Bounding H² instead of H: a cluster–Ising model on a triangle

Each site has a spin ½ with Pauli matrices X, Y, Z, and a string is a product of these. Enclose the lowest eigenvalue E₀ of
  (a) H = −X₁Z₂Z₃ − Z₁X₂Z₃ − Z₁Z₂X₃ + 3X₁X₂ + 3X₁X₃ + 3X₂X₃
  (b) H = −3X₁Z₂Z₃ − 3Z₁X₂Z₃ − 3Z₁Z₂X₃ + Z₁Z₂ + Z₁Z₃ + Z₂Z₃

Bounds are rounded outwards (lower ones down, upper ones up). Percentages come from the rounded numbers as printed.

(a) A sum Σ aP of mutually anticommuting strings squares to Σ a², so it is at least −√(Σ a²). Splitting the terms into such groups,
  3X₁X₂ − Z₁X₂Z₃ ≥ −√(9 + 1) = −√10
  3X₁X₃ − X₁Z₂Z₃ ≥ −√(9 + 1) = −√10
  3X₂X₃ − Z₁Z₂X₃ ≥ −√(9 + 1) = −√10
and E₀ ≥ −3√10 ≥ −9.4869.

In H², only commuting pairs leave cross terms:
  2(−X₁Z₂Z₃)(−Z₁X₂Z₃) = 2Y₁Y₂
  2(−X₁Z₂Z₃)(−Z₁Z₂X₃) = 2Y₁Y₃
  2(−X₁Z₂Z₃)(3X₂X₃) = 6X₁Y₂Y₃
  2(−Z₁X₂Z₃)(−Z₁Z₂X₃) = 2Y₂Y₃
  2(−Z₁X₂Z₃)(3X₁X₃) = 6Y₁X₂Y₃
  2(−Z₁Z₂X₃)(3X₁X₂) = 6Y₁Y₂X₃
  2(3X₁X₂)(3X₁X₃) = 18X₂X₃
  2(3X₁X₂)(3X₂X₃) = 18X₁X₃
  2(3X₁X₃)(3X₂X₃) = 18X₁X₂
So H² = 30 + 2Y₁Y₂ + 2Y₁Y₃ + 6X₁Y₂Y₃ + 2Y₂Y₃ + 6Y₁X₂Y₃ + 6Y₁Y₂X₃ + 18X₂X₃ + 18X₁X₃ + 18X₁X₂. Shifting H cancels X₂X₃, X₁X₃ and X₁X₂: (H − 3)² = 39 + 2Y₁Y₂ + 2Y₁Y₃ + 6X₁Y₂Y₃ + 6X₁Z₂Z₃ + 2Y₂Y₃ + 6Y₁X₂Y₃ + 6Z₁X₂Z₃ + 6Y₁Y₂X₃ + 6Z₁Z₂X₃.

Grouping again,
  6Z₁Z₂X₃ + 6Y₁X₂Y₃ ≤ √(36 + 36) = 6√2
  6Y₁Y₂X₃ + 6X₁Z₂Z₃ ≤ √(36 + 36) = 6√2
  6Z₁X₂Z₃ + 6X₁Y₂Y₃ ≤ √(36 + 36) = 6√2
  2Y₁Y₂ + 2Y₁Y₃ + 2Y₂Y₃ ≤ 6 (term by term)
Thus (H − 3)² ≤ 45 + 18√2 and E₀ ≥ −5.3938.

For an upper bound, take the state (unnormalized, with Z = 1 on ↑):
  7|↑↑↑⟩ + 3|↑↑↓⟩ + 3|↑↓↑⟩ − 3|↑↓↓⟩ + 3|↓↑↑⟩ − 3|↓↑↓⟩ − 3|↓↓↑⟩ − 7|↓↓↓⟩ on sites 1, 2 and 3, with ⟨X₁X₂⟩ = ⟨X₁X₃⟩ = ⟨X₂X₃⟩ = −6/19, ⟨X₁Z₂Z₃⟩ = ⟨Z₁X₂Z₃⟩ = ⟨Z₁Z₂X₃⟩ = 15/19
This gives ⟨H⟩ = −15/19 − 15/19 − 15/19 + 3·(−6/19) + 3·(−6/19) + 3·(−6/19) = −99/19 ≤ −5.2105.

Hence −5.3938 ≤ E₀ ≤ −5.2105, a gap of 3.5% of the trial energy's depth below the spectrum's mean (at 0). Numerically (uncertified) E₀ ≈ −5.2111, so the lower bound has over 99% of the slack.

(b) Grouping the terms,
  Z₁Z₂ − 3Z₁X₂Z₃ ≥ −√(1 + 9) = −√10
  −3Z₁Z₂X₃ + Z₂Z₃ ≥ −√(9 + 1) = −√10
  Z₁Z₃ − 3X₁Z₂Z₃ ≥ −√(1 + 9) = −√10
and E₀ ≥ −3√10 ≥ −9.4869.

The cross terms are
  2(−3X₁Z₂Z₃)(−3Z₁X₂Z₃) = 18Y₁Y₂
  2(−3X₁Z₂Z₃)(−3Z₁Z₂X₃) = 18Y₁Y₃
  2(−3X₁Z₂Z₃)(Z₂Z₃) = −6X₁
  2(−3Z₁X₂Z₃)(−3Z₁Z₂X₃) = 18Y₂Y₃
  2(−3Z₁X₂Z₃)(Z₁Z₃) = −6X₂
  2(−3Z₁Z₂X₃)(Z₁Z₂) = −6X₃
  2(Z₁Z₂)(Z₁Z₃) = 2Z₂Z₃
  2(Z₁Z₂)(Z₂Z₃) = 2Z₁Z₃
  2(Z₁Z₃)(Z₂Z₃) = 2Z₁Z₂
So H² = 30 + 18Y₁Y₂ + 18Y₁Y₃ − 6X₁ + 18Y₂Y₃ − 6X₂ − 6X₃ + 2Z₂Z₃ + 2Z₁Z₃ + 2Z₁Z₂. Shifting H cancels Z₂Z₃, Z₁Z₃ and Z₁Z₂: (H − 1)² = 31 + 18Y₁Y₂ + 18Y₁Y₃ − 6X₁ + 6X₁Z₂Z₃ + 18Y₂Y₃ − 6X₂ + 6Z₁X₂Z₃ − 6X₃ + 6Z₁Z₂X₃.

Grouping again,
  −6X₁ + 18Y₁Y₂ ≤ √(36 + 324) = 6√10
  −6X₂ + 18Y₂Y₃ ≤ √(36 + 324) = 6√10
  −6X₃ + 18Y₁Y₃ ≤ √(36 + 324) = 6√10
  6Z₁Z₂X₃ + 6Z₁X₂Z₃ + 6X₁Z₂Z₃ ≤ 18 (term by term)
Thus (H − 1)² ≤ 49 + 18√10 and E₀ ≥ −9.2918.

For an upper bound, take the state:
  3|↑↑↑⟩ + 4|↑↑↓⟩ + 4|↑↓↑⟩ − 4|↑↓↓⟩ + 4|↓↑↑⟩ − 4|↓↑↓⟩ − 4|↓↓↑⟩ − 3|↓↓↓⟩ on sites 1, 2 and 3, with ⟨Z₁Z₂⟩ = ⟨Z₁Z₃⟩ = ⟨Z₂Z₃⟩ = −7/57, ⟨X₁Z₂Z₃⟩ = ⟨Z₁X₂Z₃⟩ = ⟨Z₁Z₂X₃⟩ = 56/57
This gives ⟨H⟩ = −3·(56/57) − 3·(56/57) − 3·(56/57) − 7/57 − 7/57 − 7/57 = −175/19 ≤ −9.2105.

Hence −9.2918 ≤ E₀ ≤ −9.2105, a gap of 0.88% of the trial energy's depth below the spectrum's mean (at 0). Numerically E₀ ≈ −9.2111, so the lower bound has over 99% of the slack.